Slowest relaxation of a stirred mixture of 4 species

N particles react by
2A ⇌ A + B, k = 2 forward, 2 back
2A ⇌ 2B, k = 1 forward, 1 back
A + B ⇌ 2B, k = 1 forward, 1 back
A + D ⇌ B + D, k = 1 forward, 1 back
B + C ⇌ B + D, k = 1 forward, 2 back
2C ⇌ C + D, k = 1 forward, 2 back
2C ⇌ 2D, k = 1 forward, 4 back
at rates k·nn′/N, or k·n(n − 1)/N for like reactants. Bound the master equation's least nonzero decay rate Δ, over all compositions, as N → ∞.

All bounds are rounded outwards (lower ones down, upper ones up). The percentage width comes from the printed bounds.

Write dp/dt = −Hp/N. Detailed balance holds at A:B:C:D = 1:1:2:1, so H is similar to a sum of positive terms hᵢⱼ, one for each pair of particles. It conserves n(C) + n(D). Two particles: H = [[6,−2,−2], [−4,3,−2], [−2,−1,4]] on AA,AB,BB; H = [[1,0,−1], [0,1,−2], [−1,−1,3]] on AD,BC,BD; H = [[4,−2,−8], [−2,2,0], [−2,0,8]] on CC,CD,DD; and H = 0 on any other pair. So a pair term has norm at most 10.606.

Upper bounds. The fractions obey a′ = −4a² + ab − ad + 3b² + bd, b′ = 4a² − ab + ad − 3b² − bd, c′ = −bc + 2bd − 3c² + 2cd + 8d², d′ = bc − 2bd + 3c² − 2cd − 8d². Near an equilibrium, linear observables are eigenfunctions up to an error of order 1/√N, so each nonzero eigenvalue x of the linearized dynamics is at least Δ. Among the species present, its matrix is minus the Jacobian. For absent species it is instead minus the rate matrix of one such particle in that background, which counts as lost when a reaction leaves two of them. A search for equilibria with low x gave these examples. By composition A:B:C:D,
1:1:0:0 has [[7,−7,0,0], [−7,7,0,0], [0,0,1,−2], [0,0,−1,2]]/2, x²(2x − 3)(x − 7) = 0, so Δ ≤ 3/2.
0:0:2:1 has [[1,−1,0,0], [−1,1,0,0], [0,0,10,−20], [0,0,−10,20]]/3, x²(3x − 2)(x − 10) = 0, so Δ ≤ 2/3.
1:1:12:6 has [[13,−13,0,0], [−13,13,0,0], [0,0,61,−122], [0,0,−61,122]]/20, x²(10x − 13)(20x − 183) = 0, so Δ ≤ 13/10.
1:1:2:1 has [[8,−8,0,0], [−8,8,0,0], [0,0,11,−22], [0,0,−11,22]]/5, x²(5x − 16)(5x − 33) = 0, so Δ ≤ 16/5.
1:1:4:2 has [[9,−9,0,0], [−9,9,0,0], [0,0,21,−42], [0,0,−21,42]]/8, x²(4x − 9)(8x − 63) = 0, so Δ ≤ 9/4.

Lower bounds. H² sums products of pair terms that coincide (≥ 0), share one particle (T) or are disjoint (R ≥ 0). If T + tR ≥ κH for n particles and some fixed t, averaging over the n-subsets of N particles gives T + tR(n − 3)/(N − 3) ≥ κH(N − 2)/(n − 2). For large N the left side is at most H², so Δ ≥ κ/(n − 2). For n = 3, κ is the least generalized eigenvalue away from the zero mode. On the classes of connected states on which H acts:
AAA,AAB,ABB,BBB: H = [[18,−4,−2,0], [−12,12,−6,−6], [−6,−6,10,−6], [0,−2,−2,12]], T = [[240,−76,−16,36], [−228,154,−58,−60], [−48,−58,100,−78], [36,−20,−26,102]], κ³ − 32κ² + 323κ − 1024 = 0, κ = 6.557
AAC,AAD,ABC,ABD,BBC,BBD: H = [[6,0,−2,0,−2,0], [0,8,0,−3,0,−2], [−4,0,4,−2,−2,0], [0,−6,−1,7,0,−4], [−2,0,−1,0,6,−4], [0,−2,0,−2,−2,10]], T = [[0,0,−2,4,−4,8], [0,34,2,−21,4,−8], [−4,8,6,−14,−6,16], [4,−42,−7,44,8,−42], [−4,8,−3,8,22,−48], [4,−8,4,−21,−24,74]], 183κ⁵ − 2679κ⁴ + 9860κ³ + 363κ² − 24437κ + 16660 = 0, κ = −1.567
ACC,ACD,ADD,BCC,BCD,BDD: H = [[4,−2,−8,0,0,0], [−2,3,0,0,−1,0], [−2,0,10,0,0,−2], [0,0,0,6,−4,−8], [0,−1,0,−4,6,−4], [0,0,−2,−2,−1,14]], T = [[0,−2,−16,0,2,16], [−2,4,0,2,−5,4], [−4,0,36,4,1,−40], [0,2,16,26,−20,−48], [2,−5,4,−20,34,−48], [4,1,−40,−12,−12,116]], 31κ⁵ − 479κ⁴ + 1782κ³ + 1196κ² − 11524κ + 9866 = 0, κ = −2.431
CCC,CCD,CDD,DDD: H = [[12,−4,−8,0], [−6,8,−4,−24], [−6,−2,12,0], [0,−2,0,24]], T = [[108,−40,−80,96], [−60,92,−24,−480], [−60,−12,104,0], [12,−40,0,384]], 2κ³ − 65κ² + 650κ − 2040 = 0, κ = 6.728
That proves nothing.
For n = 4, t = 1, κ is the least generalized eigenvalue away from the zero mode. On the classes of connected states on which H acts:
AAAA,AAAB,AABB,ABBB,BBBB: H = [[36,−6,−2,0,0], [−24,27,−10,−6,0], [−12,−15,22,−12,−12], [0,−6,−8,21,−12], [0,0,−2,−3,24]], T + R = [[1176,−300,−40,60,24], [−1200,858,−324,−120,192], [−240,−486,632,−324,−312], [240,−120,−216,486,−408], [24,48,−52,−102,504]], 11κ⁴ − 1134κ³ + 42216κ² − 668504κ + 3755216 = 0, κ = 13.49
the 8 states connected to AAAC: κ = 0.8084
the 9 states connected to AACC: κ = 1.508
the 8 states connected to ACCC: κ = −0.6741
CCCC,CCCD,CCDD,CDDD,DDDD: H = [[24,−6,−8,0,0], [−12,18,−8,−24,0], [−12,−6,20,−6,−48], [0,−6,−2,30,0], [0,0,−2,0,48]], T + R = [[528,−168,−208,192,384], [−336,456,−128,−816,384], [−312,−96,504,−168,−2688], [96,−204,−56,792,0], [24,12,−112,0,1920]], 17κ⁴ − 1824κ³ + 70144κ² − 1147648κ + 6778624 = 0, κ = 16.89
That proves nothing.

Lower bounds on Δ as n grows. Knabe's version uses only the n-particle gap ε and the pair term's norm, and the other columns are κ/(n − 2):
n | largest matrix | gap ε of H ≥ | Knabe (ε − 10.606)/(n − 2) | t = 0 | t = 1 | t = 100 | seconds
3 | 6 | 1.161 | none | fails (≈ −2.4) | fails (≈ −2.4) | fails (≈ −2.4) | 0.03
4 | 9 | 1.874 | none | fails (≈ −0.38) | fails (≈ −0.34) | 0.0765 | 0.04
5 | 12 | 2.553 | none | 0.0298 | 0.0807 | 0.604 | 0.07
7 | 20 | 3.896 | none | 0.309 | 0.345 | 0.638 | 0.09
10 | 36 | 5.901 | none | 0.451 | 0.475 | 0.651 | 0.1
15 | 72 | 9.238 | none | 0.537 | 0.552 | 0.6576 | 0.3
25 | 182 | 15.9 | 0.230 | 0.594 | 0.603 | 0.6617 | 2

So 0.6617 ≤ Δ ≤ 2/3, a width of 0.75% of the upper bound. A worst state (uncertified) at n = 25, t = 100 has mean composition 2:2:64:32%, against 0:0:67:33% for the best equilibrium above.